Anticommuting sets for nine Pauli strings on three qubits

Each site has a spin ½ with Pauli matrices X, Y, Z, and a string is a product of these. Enclose the lowest eigenvalue E₀ of
  (a) H = −X₂ − 2Z₂ + 2X₁X₂ + 2Z₁Z₂ + X₁X₃ + X₂Z₃ + X₁X₂X₃ + 2Z₁Z₂X₃ − 2Z₁Y₂Z₃
  (b) H = −X₂ + Z₂ − X₁X₂ + Z₁Z₂ + X₁X₃ + X₂Z₃ − X₁X₂X₃ + Z₁Z₂X₃ − Z₁Y₂Z₃
  (c) H = 2X₂ + Z₂ − 3X₁X₂ + Z₁Z₂ + 3X₁X₃ + X₂Z₃ + 2X₁X₂X₃ + 3Z₁Z₂X₃ − 2Z₁Y₂Z₃

Bounds are rounded outwards (lower ones down, upper ones up). Percentages come from the rounded numbers as printed.

(a) Giving each term its own lowest eigenvalue, E₀ ≥ −14. These terms anticommute:
  X₂ with Z₂, Z₁Z₂, Z₁Z₂X₃, Z₁Y₂Z₃
  Z₂ with X₁X₂, X₂Z₃, X₁X₂X₃, Z₁Y₂Z₃
  Z₁Z₂ with X₁X₃, X₂Z₃, Z₁Y₂Z₃
  X₁X₃ with X₂Z₃, Z₁Z₂X₃
  X₂Z₃ with X₁X₂X₃, Z₁Y₂Z₃
  X₁X₂X₃ with Z₁Y₂Z₃
A sum Σ aP of mutually anticommuting strings squares to Σ a², so it is at least −√(Σ a²). Splitting the terms into such groups,
  −X₂ + 2Z₁Z₂ − 2Z₁Y₂Z₃ ≥ −√(1 + 4 + 4) = −3
  2X₁X₂ − 2Z₂ ≥ −√(4 + 4) = −2√2
  X₁X₃ + 2Z₁Z₂X₃ ≥ −√(1 + 4) = −√5
  X₁X₂X₃ + X₂Z₃ ≥ −√(1 + 1) = −√2
and E₀ ≥ −3 − 3√2 − √5 ≥ −9.4788.

Putting a = ⟨P⟩ gives Σ⟨P⟩² ≤ 1 on any such set. These inequalities can be added with weights, even where the sets overlap. The weighted sets
  4 × {Z₂, X₁X₂}
  4 × {X₁X₃, Z₁Z₂X₃}
  4 × {X₂, Z₁Z₂, Z₁Y₂Z₃}
  3 × {Z₂, X₂Z₃, X₁X₂X₃, Z₁Y₂Z₃}
  1 × {Z₁Z₂, X₂Z₃, Z₁Y₂Z₃}
add up to 4⟨X₂⟩² + 7⟨Z₂⟩² + 4⟨X₁X₂⟩² + 5⟨Z₁Z₂⟩² + 4⟨X₁X₃⟩² + 4⟨X₂Z₃⟩² + 3⟨X₁X₂X₃⟩² + 4⟨Z₁Z₂X₃⟩² + 8⟨Z₁Y₂Z₃⟩² ≤ 16. By Cauchy–Schwarz, with each squared coupling divided by its coefficient in that sum,
  ⟨H⟩² ≤ 16·(1/4 + 4/7 + 4/4 + 4/5 + 1/4 + 1/4 + 1/3 + 4/4 + 4/8) = 8324/105,
so E₀ ≥ −8.9038.

For an upper bound, take the state (unnormalized, with Z = 1 on ↑):
  i|↑↑↑⟩ + (−1 − i)|↑↑↓⟩ − 2|↑↓↑⟩ − 2|↑↓↓⟩ + 4|↓↑↑⟩ + 4|↓↑↓⟩ − i|↓↓↑⟩ + (1 + i)|↓↓↓⟩ on sites 1, 2 and 3, with ⟨X₂⟩ = 6/23, ⟨Z₂⟩ = ⟨Z₁Y₂Z₃⟩ = 12/23, ⟨X₁X₂⟩ = −19/23, ⟨X₁X₃⟩ = ⟨X₂Z₃⟩ = −6/23, ⟨Z₁Z₂⟩ = −17/23, ⟨X₁X₂X₃⟩ = −14/23, ⟨Z₁Z₂X₃⟩ = −22/23
This gives ⟨H⟩ = −6/23 − 2·(12/23) + 2·(−19/23) + 2·(−17/23) − 6/23 − 6/23 − 14/23 + 2·(−22/23) − 2·(12/23) = −196/23 ≤ −8.5217.

Hence −8.9038 ≤ E₀ ≤ −8.5217, a gap of 4.5% of the trial energy's depth below the spectrum's mean (at 0). Numerically (uncertified) E₀ ≈ −8.6373, so the lower bound has 70% of the slack. In the numerical ground state the sets have Σ⟨P⟩² ≈ 0.98, 0.99, 0.92, 1.00, 0.85. Equality in the bound would need, among other things, ⟨X₂Z₃⟩ ≈ −0.45, ⟨Z₂⟩ ≈ 0.51 and ⟨X₂⟩ ≈ 0.45, where that state has −0.23, 0.44 and 0.35.

(b) Term by term, E₀ ≥ −9. Grouping the terms,
  −X₂ + Z₁Z₂ ≥ −√(1 + 1) = −√2
  Z₂ − X₁X₂X₃ + X₂Z₃ − Z₁Y₂Z₃ ≥ −√(1 + 1 + 1 + 1) = −2
  X₁X₃ + Z₁Z₂X₃ ≥ −√(1 + 1) = −√2
  −X₁X₂ ≥ −1
and E₀ ≥ −3 − 2√2 ≥ −5.8285.

The weighted sets
  5 × {Z₂, X₁X₂}
  3 × {X₂, Z₁Z₂X₃}
  3 × {X₁X₃, Z₁Z₂X₃}
  4 × {Z₁Z₂, X₁X₃, X₂Z₃}
  4 × {X₂, Z₁Z₂, Z₁Y₂Z₃}
  7 × {Z₂, X₂Z₃, X₁X₂X₃, Z₁Y₂Z₃}
add up to 7⟨X₂⟩² + 12⟨Z₂⟩² + 5⟨X₁X₂⟩² + 8⟨Z₁Z₂⟩² + 7⟨X₁X₃⟩² + 11⟨X₂Z₃⟩² + 7⟨X₁X₂X₃⟩² + 6⟨Z₁Z₂X₃⟩² + 11⟨Z₁Y₂Z₃⟩² ≤ 26. By Cauchy–Schwarz,
  ⟨H⟩² ≤ 26·(1/7 + 1/12 + 1/5 + 1/8 + 1/7 + 1/11 + 1/7 + 1/6 + 1/11) = 47463/1540,
so E₀ ≥ −5.5516.

For an upper bound, take the state:
  (1 + i)|↑↑↑⟩ + (−1 − i)|↑↑↓⟩ + (−4 + i)|↑↓↑⟩ − 6|↑↓↓⟩ + (−3 + i)|↓↑↑⟩ − 4|↓↑↓⟩ + (2 + i)|↓↓↑⟩ + (−1 − i)|↓↓↓⟩ on sites 1, 2 and 3, with ⟨X₂⟩ = 2/45, ⟨Z₂⟩ = −1/3, ⟨X₁X₂⟩ = 14/15, ⟨X₁X₃⟩ = −11/45, ⟨Z₁Z₂⟩ = −34/45, ⟨X₂Z₃⟩ = −2/5, ⟨X₁X₂X₃⟩ = 29/45, ⟨Z₁Y₂Z₃⟩ = 4/9, ⟨Z₁Z₂X₃⟩ = −41/45
This gives ⟨H⟩ = −2/45 − 1/3 − 14/15 − 34/45 − 11/45 − 2/5 − 29/45 − 41/45 − 4/9 = −212/45 ≤ −4.7111.

Hence −5.5516 ≤ E₀ ≤ −4.7111, a gap of 18% of the trial energy's depth below the spectrum's mean (at 0). Numerically E₀ ≈ −4.7618, so the lower bound has 94% of the slack. In the ground state the sets have Σ⟨P⟩² ≈ 0.97, 0.88, 0.89, 0.80, 0.79, 0.93. Equality in the bound would need, among other things, ⟨X₂⟩ ≈ 0.67, ⟨X₁X₃⟩ ≈ −0.67 and ⟨X₁X₂X₃⟩ ≈ 0.67, where that state has 0.11, −0.15 and 0.63.

(c) Term by term, E₀ ≥ −18. Grouping the terms,
  2X₂ + Z₁Z₂ ≥ −√(4 + 1) = −√5
  Z₂ + 2X₁X₂X₃ + X₂Z₃ − 2Z₁Y₂Z₃ ≥ −√(1 + 4 + 1 + 4) = −√10
  3X₁X₃ + 3Z₁Z₂X₃ ≥ −√(9 + 9) = −3√2
  −3X₁X₂ ≥ −3
and E₀ ≥ −3 − 3√2 − √5 − √10 ≥ −12.6410.

The weighted sets
  5 × {Z₂, X₁X₂}
  1 × {X₂, Z₁Z₂X₃}
  6 × {X₁X₃, Z₁Z₂X₃}
  3 × {X₂, Z₁Z₂, Z₁Y₂Z₃}
  4 × {Z₂, X₂Z₃, X₁X₂X₃, Z₁Y₂Z₃}
add up to 4⟨X₂⟩² + 9⟨Z₂⟩² + 5⟨X₁X₂⟩² + 3⟨Z₁Z₂⟩² + 6⟨X₁X₃⟩² + 4⟨X₂Z₃⟩² + 4⟨X₁X₂X₃⟩² + 7⟨Z₁Z₂X₃⟩² + 7⟨Z₁Y₂Z₃⟩² ≤ 19. By Cauchy–Schwarz,
  ⟨H⟩² ≤ 19·(4/4 + 1/9 + 9/5 + 1/3 + 9/6 + 1/4 + 4/4 + 9/7 + 4/7) = 187967/1260,
so E₀ ≥ −12.2140.

For an upper bound, take the state:
  5|↑↑↑⟩ + (−3 − 3i)|↑↑↓⟩ + (−2 + 5i)|↑↓↑⟩ + (−5 + 3i)|↑↓↓⟩ + (−2 + 4i)|↓↑↑⟩ + (−4 + 2i)|↓↑↓⟩ + 6|↓↓↑⟩ + (−3 − 3i)|↓↓↓⟩ on sites 1, 2 and 3, with ⟨X₂⟩ = −1/10, ⟨Z₂⟩ = −17/100, ⟨X₁X₂⟩ = 49/50, ⟨X₁X₃⟩ = −13/20, ⟨Z₁Z₂⟩ = −3/100, ⟨X₂Z₃⟩ = −17/50, ⟨X₁X₂X₃⟩ = 7/100, ⟨Z₁Y₂Z₃⟩ = 91/100, ⟨Z₁Z₂X₃⟩ = −37/50
This gives ⟨H⟩ = 2·(−1/10) − 17/100 − 3·(49/50) − 3/100 + 3·(−13/20) − 17/50 + 2·(7/100) + 3·(−37/50) − 2·(91/100) = −9.53.

Hence −12.2140 ≤ E₀ ≤ −9.53, a gap of 28% of the trial energy's depth below the spectrum's mean (at 0). Numerically E₀ ≈ −9.5779, so the lower bound has 98% of the slack. In the ground state the sets have Σ⟨P⟩² ≈ 1.00, 0.60, 0.95, 0.83, 0.97. Equality in the bound would need, among other things, ⟨X₁X₂X₃⟩ ≈ −0.78, ⟨X₂⟩ ≈ −0.78 and ⟨Z₁Z₂⟩ ≈ −0.52, where that state has 0.05, −0.16 and 0.04.